Flux 0 or π in the Hubbard model on a chain with triangles and five sites per cell

Spin-½ electrons move on an infinite one-dimensional lattice with sites A, B, C, D and E in each cell. Each cell's bonds, with the far end's cell offset in brackets, are of four types:
  α: A–B, A–C
  β: B–C
  γ: B–D, C–E(1)
  δ: D–E
Coordination numbers are 2 for A, D and E, and 3 for B and C.

  H = −Σ_bonds t T_ij + Σ_sites U d_i,

with T_ij = Σ_σ (c†_iσ c_jσ + h.c.), n_i = n_i↑ + n_i↓ and d_i = n_i↑ n_i↓. Here t = 1 and U = 4. In a second model t has the opposite sign on A–B, in every cell. Which has the lower ground-state energy per site e, at n = 4/5, 1, 6/5, 8/5 and 9/5 electrons per site?

Bounds are rounded outwards (lower ones down, upper ones up). Gaps come from the printed numbers.

Only the product of signs around a ring matters. The mean diagonal element of the k-th power of the matrix −t_ij sums closed walks of k steps. For k = 2 to 5 it is 2.4, −1.2, 9.6 and −10 in the first model, and 2.4, 1.2, 9.6 and 10 in the second, so rings of three sites tell them apart.

Lower bounds come from Anderson's argument. In a symmetry-averaged state equivalent terms have equal means, so one cell of H − μ Σ n_i has the same mean as any cluster operator h with the same total coefficient for each type of term. That mean is at least the lowest level of h over all particle numbers, or the sum of these if several clusters share h. The equivalent sites are B ~ C and D ~ E. In the second model the symmetries may change signs of c, so within a type a hopping on a reversed bond counts with a minus sign. The coefficients are optimized on the sites A0 B0 C0 D0 (I) and C0 B1 D1 E1 (II), and then on A0 B0 C0 D0 E0 D1 E1, there with T_ij and S_i·S_j allowed on further pairs (S_i the spin at i), in 1 s a point. Sites are named by position, so B1 is site B of cell 1. Upper bounds are from matrix-product states of bond dimension up to 56. The gap between the two is given relative to the energy that the upper bound gains over uncorrelated sites, filled at random so as to minimize just the on-site terms.

For the first model at n = 6/5, with sites numbered from 1 as listed, the coefficients on four sites, at μ = 3.37, round to
  h on I = −1.09 T_12 − 0.91 T_13 − T_23 − 0.41 T_24 + 4 d_1 + 3.59 d_2 + 1.94 d_3 + 0.26 d_4 − 3.37 n_1 − 2.95 n_2 − 1.67 n_3 − 0.03 n_4.
  h on II = −1.59(T_14 + T_23)/2 − T_34 + 2.47(d_1 + d_2)/2 + 7.74(d_3 + d_4)/2 − 2.12(n_1 + n_2)/2 − 6.71(n_3 + n_4)/2.
With 0, 1, 2, … electrons the lowest levels are about 0.00, −4.85, −8.77, −9.69, −9.899, −9.898, −9.36, −8.04, −6.25 on I; 0.00, −4.54, −8.05, −9.54, −10.839, −10.837, −10.52, −9.33, −7.45 on II. The proved minima give e ≥ [−9.8992 − 10.8386 + 3.37 × 6]/5 ≥ −0.1036. A separate certificate, not shown, has less rounded coefficients, and its own minima over all particle numbers give −0.1032.

For the second, the coefficients on four sites, at μ = 2.91, round to
  h on I = 1.51 T_12 − 0.49 T_13 − T_23 − 1.14 T_24 + 4 d_1 + 5.98 d_2 + 1.33 d_3 + 0.97 d_4 − 2.91 n_1 − 4.65 n_2 − 0.53 n_3 − 0.64 n_4.
  h on II = −0.86(T_14 + T_23)/2 − T_34 + 0.69(d_1 + d_2)/2 + 7.03(d_3 + d_4)/2 − 0.64(n_1 + n_2)/2 − 5.18(n_3 + n_4)/2.
The levels are about 0.00, −5.80, −9.49, −10.84, −11.399, −11.395, −10.94, −8.60, −5.18 on I; 0.00, −3.65, −6.24, −6.72, −7.112, −7.110, −7.01, −5.94, −3.92 on II. The proved minima give e ≥ [−11.3989 − 7.1120 + 2.91 × 6]/5 ≥ −0.2102. A separate certificate with less rounded coefficients gives −0.2092.

The table's other lower bounds, including all those on 7 sites, come from separate certificates that are not shown. Unless stated otherwise, what follows uses the better lower bound in each row.
n | model | lower bound, 4 sites | lower bound, 7 sites | upper bound | uncorrelated sites | gap
4/5 | first | −1.0092 | −0.9552 | −0.9340 | 0 | 2.3%
4/5 | second | −0.9032 | −0.8452 | −0.8229 | 0 | 2.7%
1 | first | −0.7075 | −0.6366 | −0.6066 | 0 | 4.9%
1 | second | −0.7075 | −0.6366 | −0.6067 | 0 | 4.9%
6/5 | first | −0.1032 | −0.0452 | −0.0229 | 0.8000 | 2.7%
6/5 | second | −0.2092 | −0.1553 | −0.1340 | 0.8000 | 2.3%
8/5 | first | 1.7065 | 1.7280 | 1.7401 | 2.4000 | 1.8%
8/5 | second | 1.5156 | 1.5631 | 1.5746 | 2.4000 | 1.4%
9/5 | first | 2.7999 | 2.8158 | 2.8246 | 3.2000 | 2.3%
9/5 | second | 2.7037 | 2.7168 | 2.7245 | 3.2000 | 1.6%

The second energy minus the first lies, at
  n = 4/5: between −0.8452 + 0.9340 = 0.0888 and −0.8229 + 0.9552 = 0.1323, so the first model is lower.
  n = 1: between −0.6366 + 0.6066 = −0.03 and −0.6067 + 0.6366 = 0.0299, so these bounds do not decide. The energies are in fact equal: up to signs of c the second model reverses every t, and so does particle–hole conjugation.
  n = 6/5: between −0.1553 + 0.0229 = −0.1324 and −0.1340 + 0.0452 = −0.0888, so the second model is lower.
  n = 8/5: between 1.5631 − 1.7401 = −0.177 and 1.5746 − 1.7280 = −0.1534, so the second model is lower.
  n = 9/5: between 2.7168 − 2.8246 = −0.1078 and 2.7245 − 2.8158 = −0.0913, so the second model is lower.
The 4-site bounds already decide n = 4/5, 6/5, 8/5 and 9/5. By continuity the two energies cross between n = 4/5 and 6/5.